Searching for the best lower bound from a fixed number of operators: 6 electrons in 5 orbitals of NF at 1.50 Å

NF, with its nuclei 1.50 Å apart along z. We keep 6 electrons in 5 localized ROHF/cc-pVTZ orbitals of the triplet, and freeze the other 10. Filled in the mean field: 1 = σ(N–F), 2 = s(N). Half filled: 3 = px(N), 4 = py(N). Empty: 5 = σ*(N–F).

Let a_p and b_p remove an up and a down electron from orbital p, and E_pq = a_p†a_q + b_p†b_q. Then H = Σ h_pq E_pq + ½ Σ (pq|rs) (E_pq E_rs − δ_qr E_ps) is defined by these rounded integrals, with h_pq = h_qp and (pq|rs) = (qp|rs) = (rs|pq). Any others are set to zero. That can drop small repulsion integrals, apart from their mean field, which we add to h. With that and the rounding, this H is only a model of the active space. Energies are in millihartree.
h11 = −3524, h22 = −3765, h33 = −3386, h44 = −3386, h55 = −3106, h12 = −259, h15 = −380, h25 = −101
(11|11) = 809, (11|22) = 444, (11|33) = 479, (11|44) = 479, (11|55) = 669, (22|22) = 724, (22|33) = 679, (22|44) = 679, (22|55) = 577, (33|33) = 719, (33|44) = 647, (33|55) = 585, (44|44) = 719, (44|55) = 585, (55|55) = 682
(12|12) = 28, (13|13) = 14, (14|14) = 14, (15|15) = 208, (23|23) = 134, (24|24) = 134, (25|25) = 83, (34|34) = 36, (35|35) = 32, (45|45) = 32
(11|12) = 38, (11|15) = −122, (11|25) = 86, (22|12) = −9, (22|15) = 149, (22|25) = −47, (33|12) = 20, (33|15) = 134, (33|25) = 9, (44|12) = 20, (44|15) = 134, (44|25) = 9, (55|12) = 27, (55|15) = 14, (55|25) = 46
(12|15) = 20, (12|25) = 45, (13|23) = 15, (13|35) = 19, (14|24) = 15, (14|45) = 19, (15|25) = −13, (23|35) = 22, (24|45) = 22

E₀ is the lowest energy of this finite-basis H for 6 electrons with total spin 1. ⟨H⟩ is linear in the moments γ_pq = ⟨E_pq⟩ and Γ(pq|rs) = ⟨E_pq E_rs⟩ − δ_qr γ_ps, the spin-free one- and two-electron reduced density matrices (RDMs). As H is real, we can take the state to be real, with γ_pq = γ_qp and Γ(pq|rs) = Γ(rs|pq) = Γ(qp|sr). Minimizing ⟨H⟩ over all values of the moments that meet a chosen set of necessary conditions is a semidefinite program, and gives a lower bound (the variational 2-RDM method, or bootstrap).

Our operators are the excitations E_pq, the triplet excitations M_pq = √6 b_p†a_q, the singlet pairs S_pq = b_q a_p + b_p a_q, the triplet pairs T_pq = √6 a_q a_p, the hole pairs S† and T†, and c_p = √2 a_p and c†. The square roots only clear fractions. Averaging a state over all directions of its spin leaves γ and Γ unchanged, so we always do so, for trial states too. Then γ and Γ determine the averages of our operators' products. Normal ordering gives
⟨E_pq†E_rs⟩ = δ_pr γ_qs + Γ(qp|rs)
⟨M_pq†M_rs⟩ = 3δ_pr γ_qs − Γ(qp|rs) − 2Γ(qs|rp)
⟨S_pq†S_rs⟩ = Γ(pr|qs) + Γ(ps|qr)
⟨T_pq†T_rs⟩ = Γ(pr|qs) − Γ(ps|qr)
For holes, add 2δ_pq w_rs + 2δ_rs w_pq − δ_ps w_rq − δ_rq w_ps to each Γ(pq|rs), where w = δ − γ.

The N-representability conditions that we impose are:
- Sum rules, two for the number of electrons and one for the total spin: R = Σ γ_pp − 6, R_pq = Σ_r Γ(pq|rr) − 5γ_pq and V = Σ Γ(pq|qp) + 10 are zero.
- Box bounds: 0 ≤ γ_pp ≤ 2, 0 ≤ Γ(pp|qq) ≤ 4, and any other γ is within ±1 and Γ within ±2.
- ⟨A†A⟩ ≥ 0 for each single operator A above.
- The square O†O has ⟨O†O⟩ ≥ 0 for every real combination O of the operators in a chosen basis, so that their moment matrix ⟨A†B⟩ is positive semidefinite. It has a block for each type of operator, and the constant 1 counts as type E. Complete blocks give the P (S, T), Q (S†, T†) and G (E, M) conditions.

This H is small enough to diagonalize, so we do that first. To make a trial state, we take the main kets of the exact lowest state, and optimize and round their amplitudes. This trial state, which we don't normalize, gives an upper bound. In its kets, pq creates the singlet pair a_p†b_q† + a_q†b_p†, pp creates a_p†b_p†, and a lone p creates a_p†.
ψ = 100|11 22 3 4⟩ − 15|22 55 3 4⟩ − 5|11 55 3 4⟩ − 3|12 55 3 4⟩ + 3|13 22 4 5⟩ − 3|14 22 3 5⟩ + 2|11 23 4 5⟩ − 2|11 45 2 3⟩
Its energy is U ≈ −13189.338, and its correlation energy, counted from its first ket, is 39. The orbitals hold 1.95, 1.99, 1.00, 1.00 and 0.06 electrons. By the gap we mean U minus the lower bound, and by a gain or loss a rise or fall of the lower bound. We also solve with complete blocks beforehand, and use that bound and E₀ to judge our progress and decide when to stop.

We start with the operators that act only within orbitals {1, 5}, {2, 3} or {4}:
Complete blocks: c, c†
Block E: 1, E11, E15, E22, E23, E32, E33, E44, E51, E55
Block M: M11, M15, M22, M23, M32, M33, M44, M51, M55
Block S: S11, S15, S22, S23, S33, S44, S55
Block S†: S11†, S15†, S22†, S23†, S33†, S44†, S55†
Block T: T15, T23
Block T†: T15†, T23†
The bound is then −14967.

We may add 14 operators, and want the smallest gap. We first choose them greedily. At each step we look for single operators or small groups that would rule out the current minimizer, and shortlist them, mainly by cheap estimates that use ψ. We try each candidate by solving again, and keep the one that raises the bound most per operator. Those that we show or work through are picked afterwards: the winner, and a sample that favours large gains and violations. Choices are made before rounding, and ties or very near ties are broken arbitrarily. Gains, losses and computed bounds follow from the rounded gaps, so a very small gain or loss shows as zero. Moments, matrix entries, weights and other diagnostics are each rounded from unrounded values, so they can disagree in the last digits, or show as zero when small. Numbers are computed in floating point unless they are called proved. Proved bounds are rounded outwards, and the windows between them come from the printed numbers, as do percentages. By the minimizer we mean the optimal moments, taken near their analytic centre if they aren't unique.

The dual solution is a certificate: it writes ⟨H⟩ as the bound plus nonnegative terms, such as weighted squares. A term's slack is its value in ψ, so the slacks add up to the gap and show where the bound, or ψ, falls short. In a tight certificate, an operator's square can therefore have a large weight only if the operator nearly annihilates ψ. A certificate's split into squares isn't unique, so squares that we quote in different places can come from different splits.

Step 1. The gap is 1778. We try 31 candidates, and show 11.
Slack in each block or other part of the certificate, leaving out any that rounds to zero: box bounds 1747, single operators 1, M 6, S 3, S† 4, c† 17.
Terms with most slack, taking at most one from each block: 154(2 + Γ(11|25)) has 308; 112(2 − Γ(22|25)) has 224.
(a) The minimizer has Γ(11|25) = −2 (0.00 in ψ; coefficient 172 in ⟨H⟩, counting every term with this moment) and Γ(22|25) = 2 (0.00 in ψ; coefficient −94 in ⟨H⟩). For A = E25, B = E11 and C = E22,
⟨A†A⟩ = γ55 + Γ(25|52) = 0.05
⟨A†B⟩ = Γ(11|25) = −2, ⟨B†B⟩ = γ11 + Γ(11|11) = 3.86
⟨A†C⟩ = γ25 + Γ(22|25) = 2.29, ⟨B†C⟩ = Γ(11|22) = 3.84, ⟨C†C⟩ = γ22 + Γ(22|22) = 3.89
So O = A + 0.7B − 0.7C has ⟨O†O⟩ = −5.9, against 0.05 in ψ.
Adding E25 would constrain Γ(11|25), Γ(22|25), Γ(25|55), Γ(15|52) and Γ(15|25), whose box-bound terms have slack 308 + 224 + 148 + 52 + 50 = 782. It gains 783.
(b) The minimizer has Γ(23|53) = −2 (0.00 in ψ; coefficient 44 in ⟨H⟩). For A = S25† and B = S33†,
⟨A†A⟩ = 2 − γ22 − γ55 + Γ(22|55) + Γ(25|52) = 0
⟨A†B⟩ = 2Γ(23|53) = −4, ⟨B†B⟩ = 4 − 4γ33 + 2Γ(33|33) = 0.02
So O = A + B has ⟨O†O⟩ = −8.0, against 0 in ψ.
Adding S25† would constrain Γ(22|25), Γ(25|55), Γ(23|53), Γ(24|54) and 3 more, whose box-bound terms have slack 224 + 148 + 88 + 88 + 161 = 709. It gains 589.
(c) The minimizer has Γ(25|55) = −2 (0.00 in ψ; coefficient 92 in ⟨H⟩), γ55 = 0.08, Γ(22|55) = 0.05, Γ(25|52) = −0.03 and Γ(55|55) = 0.08. For O = M25 − M55,
⟨O†O⟩ = [3γ55 − 2Γ(22|55) − Γ(25|52)] + [3γ55 − 3Γ(55|55)] + 6Γ(25|55) = 0.17 + 0.00 − 12.00 = −11.83, against 0.1 in ψ.
Adding M25 would constrain Γ(11|25), Γ(22|25), Γ(25|55), Γ(23|35) and 5 more, whose box-bound terms have slack 308 + 224 + 148 + 86 + 297 = 1063. It gains 566.
Gains from other candidates: M12 → 628; M21 → 547; M53 → 46; S12 → 426; S25 → 588; S12† → 531; T25 → 55; T35† → 83.
We keep E25, which moves an electron from σ*(N–F) to s(N). Since E25 puts an electron into the nearly full s(N), it nearly annihilates ψ, and its square averages to only 0.0066 there. The new certificate has E25 in the square of E25 + 0.48 E11 − 0.35 E22 + 0.23 E55 + …, with weight 160, and its cross terms with E25 supply 154 of the coefficient 172 of Γ(11|25) in ⟨H⟩.

Step 2. The gap is 995. We try 30 candidates, and show 11.
Slack by part: box bounds 964, single operators 1, E 8, M 6, S 2, S† 5, c† 9.
Terms with most slack: 58(2 − Γ(12|22)) has 116; 44(2 + Γ(23|53)) has 88; 44(2 + Γ(24|54)) has 88.
(a) The minimizer has Γ(23|35) = −2 (−0.04 in ψ; coefficient 44 in ⟨H⟩), γ33 = 1.02, Γ(23|32) = −0.99 and Γ(35|53) = −0.11. For O = E23 + 0.8 E53,
⟨O†O⟩ = [γ33 + Γ(23|32)] + 0.64[γ33 + Γ(35|53)] + 1.6Γ(23|35) = 0.03 + 0.58 − 3.20 = −2.59, against 0.56 in ψ.
Adding E53 would constrain Γ(23|53) and Γ(23|35), whose box-bound terms have slack 88 + 86 = 174. It gains 133.
(b) The minimizer has Γ(11|12) = −2 (0.00 in ψ; coefficient 76 in ⟨H⟩), Γ(12|22) = 2 (0.01 in ψ; coefficient −18 in ⟨H⟩), γ11 = 1.92, γ12 = 0.07, γ22 = 1.92, Γ(11|11) = 1.91, Γ(11|22) = 3.76, Γ(12|21) = −1.88 and Γ(22|22) = 1.92. For O = E21 + 0.7 E11 − 0.7 E22,
⟨O†O⟩ = [γ11 + Γ(12|21)] + 0.49[γ11 + Γ(11|11)] + 0.49[γ22 + Γ(22|22)] + 1.4Γ(11|12) − 1.4[γ12 + Γ(12|22)] − 0.98Γ(11|22) = 0.04 + 1.88 + 1.88 − 2.80 − 2.90 − 3.68 = −5.58, against 0.04 in ψ.
Adding E21 would constrain Γ(12|22), Γ(12|15), Γ(12|51), Γ(11|12) and Γ(12|55), whose box-bound terms have slack 116 + 80 + 80 + 72 + 28 = 376. It gains 365.
(c) For O = M11 − M12,
⟨O†O⟩ = [3γ11 − 3Γ(11|11)] + [3γ22 − 2Γ(11|22) − Γ(12|21)] − 2[3γ12 − 3Γ(11|12)] = 0.03 + 0.12 − 12.42 = −12.27, against 0.1 in ψ.
Adding M12 would constrain Γ(12|22), Γ(12|15), Γ(12|51), Γ(11|12) and 3 more, whose box-bound terms have slack 116 + 80 + 80 + 72 + 148 = 496. It gains 455.
Gains from other candidates: M21 → 413; S12 → 305; S35 → 76; S12† → 390; S13† → 2; S35† → 84; T35 → 16; T25† → 31.
We keep M12, which moves an electron from s(N) to σ(N–F) and flips its spin. Since M12 puts an electron into the nearly full σ(N–F), it nearly annihilates ψ, and its square averages to only 0.15 there. The new certificate has M12 in the square of M12 − 0.36 M15 − 0.26 M55 − 0.15 M11 + …, with weight 56, and its cross terms with M12 supply 51 of the coefficient 76 of Γ(11|12) in ⟨H⟩.

In tables, O combines the new operators, and perhaps some already in the basis, so that its square has a negative average at the minimizer.

Step 3. The gap is 540. We try 31 candidates, and show 7.
The off-diagonal moments that lower the minimizer's energy most, relative to ψ, are Γ(23|53) = −2 (0.00 in ψ; coefficient 44 in ⟨H⟩), Γ(24|54) = −2 (0.00 in ψ; coefficient 44 in ⟨H⟩), Γ(23|35) = −2 (−0.04 in ψ; coefficient 44 in ⟨H⟩) and Γ(24|45) = −2 (−0.04 in ψ; coefficient 44 in ⟨H⟩).
The minimizer has Γ(24|54) = −2 (0.00 in ψ; coefficient 44 in ⟨H⟩), γ44 = 1.05, γ55 = 0.22, Γ(22|44) = 1.96, Γ(24|42) = −1.01, Γ(44|55) = 0.25 and Γ(45|54) = −0.16. For O = M24 − M45,
⟨O†O⟩ = [3γ44 − 2Γ(22|44) − Γ(24|42)] + [3γ55 − 2Γ(44|55) − Γ(45|54)] + 6Γ(24|54) = 0.24 + 0.32 − 12.00 = −11.44, against 0.1 in ψ.
Adding M24 and M45 would constrain Γ(24|54), whose box-bound term has slack 88. They gain 82, though neither helps alone.
Other candidates:
add | O | ⟨O†O⟩ | in ψ | gain
E35 | E23 + E35 | −3.9 | 0.03 | 158
M25 | M25 − 0.7 M33 | −4.2 | 1.4 | 194
M35 | M23 − M35 | −11 | 0.1 | 94
M52 | M52 − 0.8 M33 − 0.8 M44 | −3.2 | 11 | 71
S35 | S35 + 0.8 S23 | −2.7 | 0.61 | 68
S25† | S25† + S33† | −8.0 | 0 | 202
We keep S25†, which puts a singlet pair into s(N) and σ*(N–F).

Step 4. The gap is 338. We try 27 candidates, and show 12.
Slack by part: box bounds 293, single operators 1, E 4, M 29, S 1, S† 5, c† 5.
Terms with most slack: 44(2 + Γ(23|35)) has 86; 44(2 + Γ(24|45)) has 86; 30(2 + Γ(13|23)) has 60.
(a) The minimizer has Γ(13|23) = −2 (0.00 in ψ; coefficient 30 in ⟨H⟩), γ11 = 1.87, γ22 = 1.94, γ33 = 1.02, Γ(11|22) = 3.63, Γ(12|21) = −1.81 and Γ(33|33) = 0.07. For O = S12† + S33†,
⟨O†O⟩ = [2 − γ11 − γ22 + Γ(11|22) + Γ(12|21)] + [4 − 4γ33 + 2Γ(33|33)] + 4Γ(13|23) = 0.01 + 0.06 − 8.00 = −7.93, against less than 0.01 in ψ.
Adding S12† would constrain Γ(13|23) and Γ(14|24), whose box-bound terms have slack 60 + 60 = 120. It gains 142.
(b) The minimizer has Γ(23|35) = −2 (−0.04 in ψ; coefficient 44 in ⟨H⟩), Γ(23|32) = −0.98 and Γ(35|53) = −0.08. For O = E23 + 0.8 E53,
⟨O†O⟩ = [γ33 + Γ(23|32)] + 0.64[γ33 + Γ(35|53)] + 1.6Γ(23|35) = 0.04 + 0.60 − 3.20 = −2.56, against 0.56 in ψ.
Adding E53 would constrain Γ(23|35), whose box-bound term has slack 86. It gains 76.
(c) The minimizer has Γ(24|45) = −2 (−0.04 in ψ; coefficient 44 in ⟨H⟩), γ44 = 1.02, γ55 = 0.15, Γ(22|55) = 0.27, Γ(25|44) = −0.12, Γ(25|52) = −0.11 and Γ(44|44) = 0.07. For O = M25 − 0.7 M44,
⟨O†O⟩ = [3γ55 − 2Γ(22|55) − Γ(25|52)] + 0.49[3γ44 − 3Γ(44|44)] + 1.4[2Γ(24|45) + Γ(25|44)] = 0.02 + 1.40 − 5.77 = −4.35, against 1.4 in ψ.
Adding M25 would constrain Γ(23|35) and Γ(24|45), whose box-bound terms have slack 86 + 86 = 172. It gains 189.
Gains from other candidates: E12 → 15; E13, E31 and E53 → 134; E35 → 70; M13 → 50; S12 → 111; S35 → 70; S35† → 84; T13† → 0; T35† → 59.
We keep M25, which moves an electron from σ*(N–F) to s(N) and flips its spin.

Steps 5 to 11, showing only what we keep:
step | gap | add | O | ⟨O†O⟩ | in ψ | gain
5 | 148.5 | S12† | S12† + S33† | −7.9 | <0.01 | 128.4
6 | 20.07 | M21 | M21 + 0.7 M12 − 0.2 M33 | −0.11 | 0.15 | 4.53
7 | 15.54 | M52 | M15 − M25 − 0.2 M51 + 0.2 M52 | −0.10 | 0.088 | 3.45
8 | 12.09 | S35† | S23† + 0.2 S35† | −0.026 | 0.028 | 1.46
9 | 10.63 | E52 | E15 − 0.8 E25 − 0.3 E11 + 0.3 E22 + 0.2 E51 − 0.1 E52 | −0.016 | 0.015 | 0.98
10 | 9.65 | S12 | S55 + 0.5 S44 + 0.15 S11 − 0.1 S12 + 0.07 S22 | −0.0070 | 0.0060 | 0.21
11 | 9.44 | T12† | T15† + 0.4 T12† | −0.0085 | 0.0070 | 0.17

With 11 operators added, the bound is −13198.61 and the gap is 9.27. The search takes three more steps, which we undo because they gain little per operator. From now on we allow only 11 operators, instead of 14.

Later choices can make earlier ones redundant, so we next try swaps. We take out each of the added operators in turn, try up to 20 likely others in its place, and list the best of them. For up to seven rounds we make the best swap, unless it gains very little. After the first round, a table may show only the best swap and a random sample of the others.

Swap 1. The gap is 9.27.
Terms with most slack: the square of M15 + 0.93 M25 + 0.48 M22 + 0.45 M21 + … with weight 73 has 5.2.
take out | gap without it | put in | gap then
E25 | 12.68 | T25† | 11.02
E52 | 10.09 | E21 | 9.68
M12 | 11.71 | T25† | 11.47
M21 | 13.94 | T25† | 13.78
M25 | 91.5 | E35 | 91.0
M52 | 11.03 | T25† | 10.32
S12 | 9.54 | E35 | 9.40
S12† | 23.73 | E31 | 22.66
S25† | 192.7 | S25 | 18.03
S35† | 10.58 | E35 | 10.34
T12† | 9.44 | E35 | 9.30
These swaps would gain very little, if anything, so we stop.

A greedy search favours the blocks that it has already opened. So for each block that lacks more than 5 operators at the start, we also try filling it first, and using the others only once it stops gaining. In both stages we undo any last steps that gain little per operator. These are the operators picked, with the gap after each:
Block E first: E25 → 995; E21 → 630; E35 → 468; E13 → 348; E14, E24, E42 and E45 → 61.4; E12 → 45.6; E53 → 39.7; E54 → 34.1.
Block M first: M12 → 1150; M25 → 419; M35 → 340; M21 → 260.6; M31 → 206.5; M24, M41 and M45 → 71.6; M52 → 70.7; M13 → 70.6; M14 → 61.1.
Block S first: S25 → 1190; S12 → 748; E25 → 411; M12 → 241.4; M25 → 66.3; S12† → 33.1; S25† → 19.03; M21 → 14.69; E52 → 11.76; M52 → 10.71; S35† → 9.38.
Block S† first: S25† → 1189; S12† → 632; S13† → 630; S14† and S24† → 573; S35† → 573; S45† → 500; E25 → 20.98; M25 → 14.38; E52 → 7.96; S12 → 6.95.
Block T first: T25 → 1723; T35 → 1676; T24 and T45 → 1553; S25† → 890; S12† → 388; M21 → 183.6; M25 → 29.20; T25† → 20.16; M52 → 14.38; M12 → 12.77.
Block T† first: T35† → 1695; T25† → 1634; T24† and T45† → 1527; T12† → 1477; T13† → 1477; T14† → 1422; M25 → 614; S12† → 306; S25† → 19.57; S12 → 15.31.
We also try a beam search, with a tighter shortlist. It extends each basis by only its most promising candidates, and keeps the best four such bases of each size, counting those with equal gaps as one. It ends with the same operators as the greedy search.

We can also work downwards, by completing blocks and then repeatedly dropping the new operators that the certificate needs least, until few enough are left:
blocks completed | new operators | gap with them all | left after pruning | gap
all | 64 | 3.99 | E21, E25, E52, M12, M21, M25, S13†, S14†, S24†, S25†, S35† | 128.6
We also try completing block E or block M, but even that doesn't beat the greedy choice, so we don't prune them.

The best choice that we kept is E25, E52, M25, S12, S12†, S13†, S14†, S24†, S25†, S35† and S45†, with a gap of 6.95 against the greedy 9.27. It has 7 operators in common with the greedy choice.

Completing every block, which gives all of P, Q and G, would leave a gap of 3.99. Adding the T1 and T2 conditions as well, ⟨O†O + OO†⟩ ≥ 0 for every cubic O, would leave 0.370.

For a proof in whole numbers, we take the conditions that we chose, and leave out operators or split blocks wherever that loses little. We then search for whole numbers near their sum-of-squares certificate for 20⟨H⟩, by lattice reduction and simulated annealing, having found nothing good enough for 4⟨H⟩ or 10⟨H⟩. Each Gram matrix Z below is given by its lower triangle. It is positive semidefinite, since in Gaussian elimination no pivot is negative, and a zero pivot has only zeros beside it, and so Σ Z_AB ⟨A†B⟩ ≥ 0.

1: 5590
E15: 3692 2591
E25: −3081 −2229 1963
E11: −2473 −1568 1286 1138
E55: −2372 −1554 1296 1069 1025
E51: 753 532 −458 −318 −316 110
E22: −408 −339 308 135 153 −71 77
E52: −385 −273 236 162 161 −56 37 29
Pivots: 5590, 153, 18, 14, 4.7, 0.57, 0.004, 0.003

M15: 2385
M25: 1585 1106
M22: 24 199 1021
M55: 45 159 700 497
M51: −284 −189 −4 −7 34
M33: −193 −132 −20 −16 23 16
M44: −193 −132 −20 −16 23 16 16
Pivots: 2385, 53, 384, 16, 0.14, 0.05, 0

S55: 815
S33: 105 32
S44: 106 0 32
S11: 117 15 16 17
S12: −77 −11 −10 −11 8
S22: 63 7 9 9 −6 5
Pivots: 815, 18, 8.1, 0.14, 0.48, 0.04

S15†: 5512
S25†: 3610 3938
S22†: 450 −280 2615
S11†: −1512 200 131 1786
S33†: 190 220 663 55 470
S44†: 190 220 661 54 180 470
S12†: 400 940 −134 341 161 160 410
S55†: −103 34 234 231 55 54 29 49
Pivots: 5512, 1574, 2368, 270, 162, 62, 5.6, 0.05

S23†: 2460
S13†: 300 140
S35†: 176 40 16
Pivots: 2460, 103, 0.09

S24†: 2460
S14†: 300 140
S45†: 176 40 16
Pivots: 2460, 103, 0.09

Single squares, with |O|² = O†O: 420|E45|² + 420|E35|² + 644|S34†|² + 504|T25†|² + 1774|T15†|²
Sum rules: −31808 R + 3276 R11 + 200 R12 + 4940 R15 + 4916 R22 − 256 R25 + 6164 R33 + 6164 R44 + 5488 R55 + 70 V
Subtract the averages of all these from 20⟨H⟩. For example, these coefficients of 20⟨H⟩ split as follows:
γ15: −15200 = 5122 (E) − 42 (M) + 4420 (S†) − 24700 (sum rules)
Γ(11|15): −4880 = −3772 (E) − 6048 (S†) + 4940 (sum rules)
Γ(12|21): 560 = 8 (S) + 410 (S†) + 140 (sum rules) + 2 (remainder)
Γ(13|31): 280 = 140 (S†) + 140 (sum rules)
Γ(15|15): 4160 = 1064 (E) + 1704 (M) + 468 (S) + 924 (S†)
Γ(15|22): 5960 = −820 (E) − 40 (M) + 1880 (S†) + 4940 (sum rules)
Γ(23|32): 2680 = 80 (M) + 2460 (S†) + 140 (sum rules)
Γ(24|42): 2680 = 80 (M) + 2460 (S†) + 140 (sum rules)
Γ(34|43): 720 = 644 (single squares) − 64 (M) + 140 (sum rules)
The remainder is −263838 − 28γ11 − 25γ22 + γ55 + 30Γ(11|55) + 2Γ(12|21), which by the box bounds is at least −263948.
So E₀ ≥ −263948/20. The computed bound was −13196.29, so this shorter proof gives up 1.11.

With the trial state, we have proved −13197.40 ≤ E₀ ≤ −13189.33, a window of 8.07, or 21% of ψ's correlation energy. Our earlier diagonalization gave E₀ ≈ −13189.54, so the lower bound is off by 7.86 and the upper by 0.21.